TM gap above band 6 of a rectangular photonic crystal of round rods, with plane group p2gg

Light in the plane of an infinite crystal obeys −∇²E = (2πν)² εE, for the field perpendicular to the plane, where ν is 1 over the vacuum wavelength. The cell is spanned by perpendicular vectors of lengths 1 and 0.8. With centres in fractional coordinates, ε = 9 in discs of radius 0.07 centred at (0.15, 0.1), (0.35, 0.6), (0.65, 0.4) and (0.85, 0.9); ε = 9 in discs of radius 0.1 centred at (0, 1/2) and (1/2, 0); and ε = 1 elsewhere. Bound max ν₆(k) and min ν₇(k) over the Brillouin zone.

Bounds, including that on |k|, are rounded outwards (lower ones down, upper ones up). So are the percentages that bound gap/midgap, which come from the printed bounds on ν.

Wave vectors are listed in the reciprocal basis, so exp(2πi G·r) is periodic for integers G = (h, j), and |G|² = h² + 1.5625j². The discs fill f = 4×π×0.07²/0.8 ≈ 0.07697 and 2×π×0.1²/0.8 ≈ 0.07854 of the cell. So ε has mean 2.244 and Fourier coefficients 8 × Σ f F S, where F = 2J₁(x)/x at x = 2π|G| × radius, and S is the mean of exp(−2πi G·r) over the centres. These are the first few, with each entry calculated from unrounded values:

G | G² | x | F | S | coefficient
(1, 0) | 1 | 0.44, 0.63 | 0.976, 0.951 | 0, 0 | 0
(0, 1) | 1.5625 | 0.55, 0.79 | 0.963, 0.925 | 0, 0 | 0
(1, 1) | 2.5625 | 0.70, 1.01 | 0.939, 0.879 | 0.476, −1 | −0.277
(2, 0) | 4 | 0.88, 1.26 | 0.906, 0.815 | −0.309, 1 | 0.340
(2, 1) | 5.5625 | 1.04, 1.48 | 0.871, 0.749 | −0.559, 0 | −0.300
(0, 2) | 6.25 | 1.10, 1.57 | 0.856, 0.722 | 0.309, 1 | 0.616
(1, 2) | 7.25 | 1.18, 1.69 | 0.835, 0.682 | −0.769, 0 | −0.395

Write [g] for a function's matrix in the kept plane waves. Ritz's method, with [ε], gives upper bounds. By Cauchy–Schwarz, multiplication by a positive g is at least the operator that is [1/g]⁻¹ on those waves and 0 on the rest. Apply that to g = c − ε, with a constant c > 9. The omitted waves then decouple and see ε = c. So replacing [ε] by c − [1/g]⁻¹ gives lower bounds, so long as each omitted wave has |k + G|² ≥ cν².

Symmetry and time reversal leave 1/4 of the zone, a quadrilateral with corners Γ = (0, 0), X = (1/2, 0), Y = (0, 1/2) and S = (1/2, 1/2). There |k| ≤ 0.801, so c = (least omitted |G| − 0.801)²/1.25², rounded down, serves up to ν = 1.25. Where a coarse search puts the edges:

waves | next G² | c | ν₆ at S | ν₇ at Γ | time
15 | 6.25 | 1.84 | ≤ 0.923, no lower bound | ≤ 1.222, no lower bound | 4 ms
47 | 18.0625 | 7.61 | ≤ 0.847, no lower bound | ≤ 1.166, no lower bound | 7 ms
133 | 55.0625 | 28 | [0.812, 0.826] | [1.091, 1.114] | 39 ms
353 | 140.5625 | 78.2 | [0.8216, 0.8245] | [1.1053, 1.1091] | 0.4 s

With 353 waves, the symmetry points and corners have:

k | vacuum ν² | ν₆ | ν₇
Γ | 0, 1 (×2), 25/16 (×2), 41/16 (×4) | [0.797, 0.801] | [1.105, 1.110]
X | 1/4 (×2), 29/16 (×4), 9/4 (×2) | [0.800, 0.804] | [1.123, 1.128]
Y | 0.39 (×2), 1.39 (×4), 3.52 (×2) | [0.759, 0.763] | [1.169, 1.174]
S | 0.64 (×4), 2.64 (×4) | [0.821, 0.825] | [1.164, 1.169]

The quadratic form is convex in k. So on a triangle, the top Ritz value in the centre's six lowest states is greatest at a corner, and bounds ν₆ from above. Five triangles give ν₆ ≤ 0.8548:

corners | its ν there
Γ, Y, (1/4, 1/4) | 0.8499, 0.8083, 0.8289
Γ, X, (1/4, 1/4) | 0.8178, 0.8401, 0.8401
(1/4, 1/4), Y, (1/4, 1/2) | 0.8433, 0.7743, 0.8071
(1/4, 1/4), (1/4, 1/2), S | 0.8328, 0.8094, 0.8475
(1/4, 1/4), X, S | 0.8330, 0.8388, 0.8548

For ν₇, take the lower-bound form, replace it by its tangent in k at the centre, and add a large penalty, of rank six, on its own six lowest states there. The least eigenvalue is then at most ν₇², and concave in k, so it's least at a corner. Five triangles give ν₇ ≥ 1.0726:

corners | its ν there
Γ, (0, 1/4), (1/4, 1/4) | 1.0787, 1.1293, 1.1304
Γ, X, (1/4, 1/4) | 1.0811, 1.0931, 1.1265
(0, 1/4), Y, (1/4, 1/4) | 1.1309, 1.1549, 1.1372
(1/4, 1/4), Y, S | 1.1342, 1.1424, 1.1332
(1/4, 1/4), X, S | 1.1369, 1.0726, 1.1376

Now bisect the worst cell repeatedly, each half keeping its parent's bound if that is better.

triangles | max ν₆ ≤ | min ν₇ ≥ | gap/midgap ≥ | time
2 + 2 | 0.8990 | 1.0066 | 11.2% | 0.2 s
5 + 5 | 0.8548 | 1.0726 | 22.6% | 0.5 s
20 + 20 | 0.8306 | 1.1046 | 28.3% | 2.1 s
80 + 80 | 0.8251 | 1.1053 | 29.0% | 8.5 s
240 + 80 | 0.8247 | 1.1053 | 29.0% | 13 s

So 0.8247 < ν < 1.1053 has no TM mode. Conversely ν₆ ≥ 0.8216 at S and ν₇ ≤ 1.1091 at Γ, which encloses both edges and limits the ratio to 29.8%. Before rounding, the cutoff's uncertainty in those two levels makes up 97% of the enclosures' combined width. Those two Ritz states hold 87% and 60% of their electric energy where ε = 9.

TE modes fill this gap: band 3 runs from below 0.721 at S to above 1.065 at X and band 5 runs from below 1.048 at Y to above 1.227 at S.

With 147 waves and other sizes:

radius | max ν₆ | min ν₇
0.055, 0.085 | [0.899, 0.933] | [1.199, 1.230]
0.065, 0.095 | [0.834, 0.857] | [1.121, 1.151]
0.075, 0.105 | [0.780, 0.799] | [1.043, 1.073]
0.085, 0.115 | [0.737, 0.755] | [0.970, 0.999]

Raising ε anywhere lowers every frequency, so 0.933 < ν < 0.97 stays free of TM modes even if each radius errs independently by up to 0.015.